Weighted clusters for the spin-1 bilinear-biquadratic model on the maple-leaf lattice, J = (0.6, 1, 0.2), b = 0.2

Spins 1 sit on the infinite maple-leaf lattice (3⁴.6). Its 2D cell has six sites (A1 to A6), and A4(0,−1) is A4 shifted by (0,−1) cells. Each cell's 15 bonds form three symmetry classes:
class 1, J₁ = 0.6: A1–A2, A1–A5, A2–A5, A3–A4, A3–A6, A4–A6 (making triangles)
class 2, J₂ = 1: A1–A4(0,−1), A2–A6, A3–A5(−1,0) (making dimers)
class 3, J₃ = 0.2: A1–A3(1,0), A1–A6(0,−1), A2–A3, A2–A4(0,−1), A4–A5(−1,0), A5–A6 (making hexagons)
H = Σ J [Sᵢ·Sⱼ + b (Sᵢ·Sⱼ)²] counts each bond once, with b = 0.2 and ħ = 1. Bound the ground-state energy per site, e.

Bounds are rounded outwards (lower ones down, upper ones up). Unless stated otherwise, gaps and percentages come from the printed numbers.

Let c₁, c₂, c₃ be the means of ⟨S·S⟩ over each class and q₁, q₂, q₃ those of ⟨(S·S)²⟩ over each class. Then e = 0.6 c₁ + 0.5 c₂ + 0.2 c₃ + 0.12 q₁ + 0.1 q₂ + 0.04 q₃. One bond has S·S = −2, −1, 1 at total spin 0, 1, 2, with levels −0.72, −0.48, 0.72 in class 1; −1.2, −0.8, 1.2 in class 2; −0.24, −0.16, 0.24 in class 3. Term by term, e ≥ −0.72 − (1/2) × 1.2 − 0.24 = −1.5600.

Any state bounds e from above. These repeat a unit along the given cell vectors, perhaps with commuting or disjoint gates on top, so that interval arithmetic can evaluate them on the infinite lattice.
optimized unit | repeated by | e ≤
18 unentangled spins | (1,2) (1,−1) | −0.3110
three 6-site clusters | (1,2) (1,−1) | −0.5130
three 6-site clusters joined by three 3-site gates | (1,2) (1,−1) | −0.5606

For Anderson's cluster bound, spread one cell's total couplings, 3.6 for c₁, 3 for c₂, 1.2 for c₃, 0.72 for q₁, 0.6 for q₂ and 0.24 for q₃, over the matching terms in a cluster, to make an operator W. Averaged over its symmetry copies, ⟨W⟩ = 6e in the ground state, so e ≥ λ/6 for its lowest eigenvalue λ. The weights can be tuned, and other terms added with weights that cancel over equivalent places, since neither changes that average. These are six of 44 clusters tried with tuned weights, each the best trade-off of bound and simplicity in its size range, except V, picked as a weaker contrast:
I, A1 with three of its five neighbours: A1, A3(1,0), A5, A2
II, A1 with four of its five neighbours: A1, A3(1,0), A5, A2, A4(0,−1)
III, A1 with its five neighbours and one further site: A1, A3(1,0), A5, A2, A4(0,−1), A6(0,−1), A6
IV, A1 with its five neighbours and two further sites: A1, A3(1,0), A5, A2, A4(0,−1), A6(0,−1), A3(0,−1), A6
V, a class-3 hexagon with two of its twelve neighbours: A1, A3(1,0), A2(1,0), A4(1,−1), A5(0,−1), A6(0,−1), A5, A3(1,−1)
VI, a class-2 bond with its six neighbours and two further sites: A1, A4(0,−1), A2, A6(0,−1), A5, A3(0,−1), A3(1,0), A5(−1,−1), A6, A2(0,−1)

The table has certified lower bounds on e, with the number of free weights in brackets. The gap is from a row's best bound to the best trial state's energy, relative to 0.9073, that state's depth below the infinite-temperature energy 26/75.
cluster | sites | bonds by class | equal weights | tuned weights | added pair terms | added four-site terms | gap | seconds
I | 4 | 3+1+1 | −0.8603 | −0.7145 (4) | none free | none free | 17% | <0.1
II | 5 | 3+2+2 | −0.7318 | −0.6583 (8) | −0.6581 (10) | −0.6580 (13) | 11% | 0.2
III | 7 | 4+3+4 | −0.6955 | −0.6338 (16) | −0.6321 (24) | −0.6307 (54) | 7.7% | 2
IV | 8 | 6+3+4 | −0.6886 | −0.6220 (20) | −0.6198 (32) | −0.6155 (80) | 6.1% | 8
V | 8 | 2+2+6 | −1.1206 | −0.9089 (4) | −0.9053 (12) | −0.9048 (30) | 38% | 1
VI | 10 | 6+5+6 | −0.6346 | −0.6121 (12) | −0.6089 (20) | not run | 5.3% | 30
On VI, tuned weights close 30% of the gap from −0.6346 and added pair terms 4.3%. The 7 sites of III beat the 8 of V by 0.2741.

Number the sites of VI from 1 to 10. Each row's terms share its weight evenly.
for | terms | equal weight | mean in a ground state of that W | tuned weight
c₁ | 1–3, 2–4 | 1.2 | −0.859 | 1.33
c₁ | 1–5, 2–6 | 1.2 | −0.689 | 1.3
c₁ | 3–5, 4–6 | 1.2 | −0.597 | 0.97
c₂ | 1–2 | 0.6 | −0.876 | 1.37
c₂ | 3–9, 4–10 | 1.2 | −1.385 | 0.88
c₂ | 5–7, 6–8 | 1.2 | −1.379 | 0.75
c₃ | 1–4, 2–3 | 0.4 | −0.123 | 0.61
c₃ | 1–7, 2–8 | 0.4 | −0.130 | 0.31
c₃ | 5–9, 6–10 | 0.4 | 0.013 | 0.28
q₁ | 1–3, 2–4 | 0.24 | 1.585 | 0.22
q₁ | 1–5, 2–6 | 0.24 | 1.339 | 0.41
q₁ | 3–5, 4–6 | 0.24 | 1.437 | 0.09
q₂ | 1–2 | 0.12 | 1.744 | 0.22
q₂ | 3–9, 4–10 | 0.24 | 2.401 | 0.19
q₂ | 5–7, 6–8 | 0.24 | 2.447 | 0.19
q₃ | 1–4, 2–3 | 0.08 | 1.302 | 0.21
q₃ | 1–7, 2–8 | 0.08 | 1.125 | 0.14
q₃ | 5–9, 6–10 | 0.08 | 1.139 | −0.11
Equal weights let c₂ be −1.385 on 3–9 but −0.876 on the equivalent 1–2. Tuning gives these two terms the weights 0.44 and 1.4, and both means become −1.284 in a mixture of the tuned W's lowest states. For total Sᶻ = 0, 1, 2, 3, 4, W's lowest levels are −3.6739, −3.6707, −3.6031, −3.4264, −2.9035, and no other sector goes below the least of them. With these rounded weights, interval Cholesky factorization proves W ≥ −3.6740, so e ≥ −0.6124. The table's −0.6121 comes from a separate certificate, with the weights tuned to seven decimals.

That optimum still tells apart operators that the lattice makes equivalent. Added terms equalize the sets (a), (b) and (c) in turn, each the best of up to four tried, using six of the eight further free weights.
set | added terms | mean just before its turn | weight
(a) | S·S on 1–8, 2–7 | −0.382 | 0.058
(a) | S·S on 1–10, 2–9 | −0.332 | 0.121
(a) | S·S on 7–9, 8–10 | −0.538 | −0.179
(b) | (S·S)² on 1–8, 2–7 | 1.481 | 0.006
(b) | (S·S)² on 1–10, 2–9 | 1.492 | 0.066
(b) | (S·S)² on 7–9, 8–10 | 1.407 | −0.072
(c) | S·S on 1–6, 2–5 | 0.688 | 0.109
(c) | S·S on 1–9, 2–10 | 0.674 | −0.168
(c) | S·S on 3–7, 4–8 | 0.688 | 0.059
The 18 earlier weights are now 1.343, 1.408, 0.849, 1.539, 0.701, 0.76, 0.637, 0.533, 0.03, 0.28, 0.313, 0.127, 0.283, 0.164, 0.153, 0.066, 0.136, 0.038. With this rounding, W ≥ −3.6541, so e ≥ −0.6091, a gain of 0.0033. With unrounded weights, the three steps bring 76%, 17% and 6% of the gain (99% in all, owing to rounding). The table's −0.6089 comes from a separate certificate, with all 20 free weights tuned to seven decimals.

The best lower bound is the table's entry for VI with added pair terms, whose certificate isn't printed. So −0.6089 ≤ e ≤ −0.5606, which is 0.2496 to 0.2979 below the unentangled state's −0.3110. Diagonalizing 12 sites with periods (1,2) (1,0) gives an uncertified −0.5831.
uncertified mean | optimum of cluster VI | best trial state | difference × coefficient in e
c₁ | −0.6850 | −0.6253 | 0.0358
c₂ | −1.2706 | −1.3096 | −0.0195
c₃ | −0.0260 | 0.0594 | 0.0171
q₁ | 1.4663 | 1.5185 | 0.0063
q₂ | 2.1853 | 2.2582 | 0.0073
q₃ | 1.2044 | 1.2362 | 0.0013
The last column adds up to 0.0483, which is cluster VI's gap.

Retuning cluster IV, without added terms, at other values of b gives these bounds, beside some of its uncertified means:
b | e ≥ | q₁ | q₂ | q₃
−0.4 | −2.3331 | 1.66 | 3.68 | 1.27
−0.2 | −1.7219 | 1.64 | 3.58 | 1.22
0 | −1.1335 | 1.61 | 3.26 | 1.17
0.4 | −0.2322 | 1.31 | 1.45 | 1.26
0.6 | 0.1018 | 1.23 | 1.23 | 1.25
1 | 0.7138 | 1.15 | 1.09 | 1.21
Used as a trial state at another b, the original ground state has energy e + (0.6 q₁ + 0.5 q₂ + 0.2 q₃)(b − 0.2), which can't be below that row's bound. Since e ≤ −0.5606, b = 0.6 gives 0.6 q₁ + 0.5 q₂ + 0.2 q₃ ≥ (0.1018 + 0.5606)/0.4 ≥ 1.656 and b = 0 gives 0.6 q₁ + 0.5 q₂ + 0.2 q₃ ≤ (−1.1335 + 0.5606)/(−0.2) ≤ 2.865.